Moment hierarchy for the transverse-field Ising ferromagnet on the staggered dimer cubic lattice, J = (−0.6, −1, −0.5), h = 2.5

Spins 1/2 with Pauli matrices X, Y, Z sit on the infinite staggered dimer cubic lattice. Its 3D cell has two sites (A1, A2), and A2(−1,1,1) is A2 shifted by (−1,1,1) cells. Each cell's six bonds form three symmetry classes:
class 1, J₁ = −0.6: A1–A2 (making dimers)
class 2, J₂ = −1: A1–A2(−1,1,1) (making dimers)
class 3, J₃ = −0.5: A1–A2(−1,0,0), A1–A2(0,0,1), A1–A2(−1,1,0), A1–A2(0,1,1) (making sheets)
H = Σ J ZᵢZⱼ − h Σ Xᵢ counts each bond once, with h = 2.5. Bound the ground-state energy per site, e.

Bounds and proved ranges are rounded outwards (lower ends down, upper ends up). Gaps and percentages come from the printed numbers.

Let z₁, z₂, z₃ be the means of ⟨ZZ⟩ over each class and x that of ⟨X⟩ over the sites. Then e = −0.3 z₁ − 0.5 z₂ − z₃ − 2.5 x. Squares give a first bound. Products are symmetrized, so that anticommuting strings cancel, and a string outside H is bounded by ±1.
Call A1 site 0 and A2, A2(−1,1,1), A2(−1,0,0), A2(0,0,1), A2(−1,1,0), A2(0,1,1) sites 1 to 6, with T₁ = Z₀Z₁, T₂ = Z₀Z₂, T₃ = Z₀Z₃+Z₀Z₄+Z₀Z₅+Z₀Z₆ and T₄ = X₀. For V = −1.23 + 0.12 T₁ + 0.2 T₂ + 0.1 T₃ + T₄,
  0 ≤ V² = 1.5129 − 0.2952 T₁ − 0.492 T₂ − 0.246 T₃ − 2.46 T₄ + 0.0144 T₁² + 0.048 T₁T₂ + 0.024 T₁T₃ + 0.24 T₁T₄ + 0.04 T₂² + 0.04 T₂T₃ + 0.4 T₂T₄ + 0.01 T₃² + 0.2 T₃T₄ + T₄².
On average T₁ = z₁, T₂ = z₂, T₃ = 4z₃, T₄ = x, T₁² = 1, T₁T₂ ≤ 1, T₁T₃ ≤ 4, T₁T₄ = 0, T₂² = 1, T₂T₃ ≤ 4, T₂T₄ = 0, T₃² ≤ 16, T₃T₄ = 0 and T₄² = 1, so −0.2952 z₁ − 0.492 z₂ − 0.984 z₃ − 2.46 x ≥ −3.0313.
Multiplying by 1.016 gives e ≥ −3.07981 + R, with the remainder R = −0.00008 z₁ − 0.00013 z₂ − 0.00026 z₃ − 0.00064 x (rounded away from zero). Since z₁ ≤ 1, z₂ ≤ 1, z₃ ≤ 1 and x ≤ 1, R ≥ −0.00111. So e ≥ −3.0810.

Any state bounds e from above. These repeat a unit along the given cell vectors, perhaps with commuting or disjoint gates on top, so that interval arithmetic can evaluate them on the infinite lattice.
optimized unit | repeated by | e ≤
two unentangled spins | (1,0,0) (0,1,0) (0,0,1) | −2.6680
two spins with 6 commuting gates exp(−iθSᶻSᶻ), one a bond, in local axes | (1,0,0) (0,1,0) (0,0,1) | −2.6921
one 16-site cluster | (2,−2,0) (1,1,0) (1,0,2) | −2.6840
one 16-site cluster joined by four 4-site gates | (2,−2,0) (1,1,0) (1,0,2) | −2.6892

The matrix ⟨P†Q⟩ over any list of operators is positive semidefinite in every state. A ground state averaged over symmetries keeps its energy, so entries can be equated under translations and 16 point operations, and many vanish or coincide by spin symmetries and time reversal. Optimizing over the remaining entries, or moments, is a semidefinite program, whose dual certificate is verified in interval arithmetic. The list is centred on A1, with 1 included, and reach is the sum of an operator's sites' distances from the centre, in bonds. For example, with A1, A2, A2(−1,1,1), A2(−1,0,0) as sites 0 to 3, the matrix's real part includes
P \ Q | Z₀ | Z₁ | Z₂ | Z₃ | iY₀
Z₀ | 1 | z₁ | z₂ | z₃ | x
Z₁ | z₁ | 1 | ⟨Z₁Z₂⟩ | ⟨Z₁Z₃⟩ | 0
Z₂ | z₂ | ⟨Z₁Z₂⟩ | 1 | ⟨Z₁Z₃⟩ | 0
Z₃ | z₃ | ⟨Z₁Z₃⟩ | ⟨Z₁Z₃⟩ | 1 | 0
iY₀ | x | 0 | 0 | 0 | 1

rung | operators added (how many) | moments | e ≥ | relative gap to −2.6921 | uncertified z₁, z₂, z₃, x | seconds
1 | X, Y, Z to reach 1 (21); H's own bond strings to reach 1 (6) | 30 | −2.7927 | 3.7% | 0.50, 0.51, 0.48, 0.77 | <0.1
2 | other Pauli strings on bonds to reach 1 (48) | 53 | −2.7712 | 2.9% | 0.46, 0.47, 0.44, 0.78 | <0.1
3 | products of spins two steps apart to reach 2 (297) | 1351 | −2.7098 | 0.66% | 0.45, 0.48, 0.44, 0.76 | 3
4 | X, Y, Z to reach 2 (75); H's own bond strings to reach 3 (36); three-spin products to reach 2 (405) | 2374 | −2.7064 | 0.53% | 0.44, 0.47, 0.44, 0.76 | 24
Three-spin products live on connected triples.

Starting from rung 3's −2.7098, each group of operators is either dropped or extended by one shell, and the extensions' gains were used to choose rung 4:
operators | e ≥ if dropped | next reach (how many) | moments | e ≥ if extended
X, Y, Z | −2.7121 | 2 (75) | 1510 | −2.7093
H's own bond strings | −2.7101 | 3 (36) | 1681 | −2.7093
other Pauli strings on bonds | −2.7141 | not run | – | –
products of spins two steps apart | −2.7712 | not run | – | –
three-spin products | absent | 2 (405) | 1691 | −2.7073
Dropping products of spins two steps apart costs most, 0.0614 or 347% of that rung's gap. Of the extensions that were run, that of three-spin products gains most, 0.0025 or 14% of that rung's gap.

Rung 4 raises the −3.0810 worked out above to −2.7064, with a separate certificate that isn't printed. So −2.7064 ≤ e ≤ −2.6921, which is 0.0241 to 0.0384 below the unentangled state's −2.6680. Quantum Monte Carlo on 1024 sites at temperature 1/10 gives an uncertified −2.6945 ± 0.0006. Minimizing and maximizing a mean under rung 3 and e ≤ −2.6921 bounds it too.
symmetry-averaged mean | rung 4, uncertified | best trial state | proved range
z₁ | 0.444 | 0.473 | 0.271 to 0.602
z₂ | 0.473 | 0.497 | 0.314 to 0.618
z₃ | 0.437 | 0.468 | not run
x | 0.760 | 0.734 | 0.648 to 0.865
ZZ on A1–A1(1,0,0) (2 steps) | 0.415 | not run | 0.240 to 0.579
ZZ on A1–A1(0,1,0) (2 steps) | 0.413 | not run | 0.230 to 0.580
ZZ on A1–A2(0,1,0) (3 steps) | 0.416 | not run | 0.217 to 0.587
ZZ on A1–A2(−1,0,1) (3 steps) | 0.414 | not run | not run
ZZ on A1–A1(1,1,0) (4 steps) | 0.426 | not run | not run

At other values of h, rung 3 and a state with commuting gates, its repeating unit and angles chosen afresh for each row, give these bounds, beside the rung's uncertified means:
h | e ≥ | e ≤ | relative gap | z₁ | z₂ | z₃ | x | ZZ on A1–A1(1,0,0)
1 | −1.9401 | −1.9395 | 0.031% | 0.92 | 0.92 | 0.92 | 0.28 | 0.92
1.5 | −2.1182 | −2.1156 | 0.12% | 0.82 | 0.82 | 0.82 | 0.43 | 0.81
2 | −2.3732 | −2.3653 | 0.33% | 0.66 | 0.67 | 0.66 | 0.59 | 0.65
3 | −3.1276 | −3.1009 | 0.86% | 0.23 | 0.27 | 0.21 | 0.90 | 0.18
3.5 | −3.5961 | −3.5818 | 0.40% | 0.13 | 0.18 | 0.11 | 0.96 | 0.07
4.5 | −4.5694 | −4.5644 | 0.11% | 0.08 | 0.12 | 0.07 | 0.98 | 0.03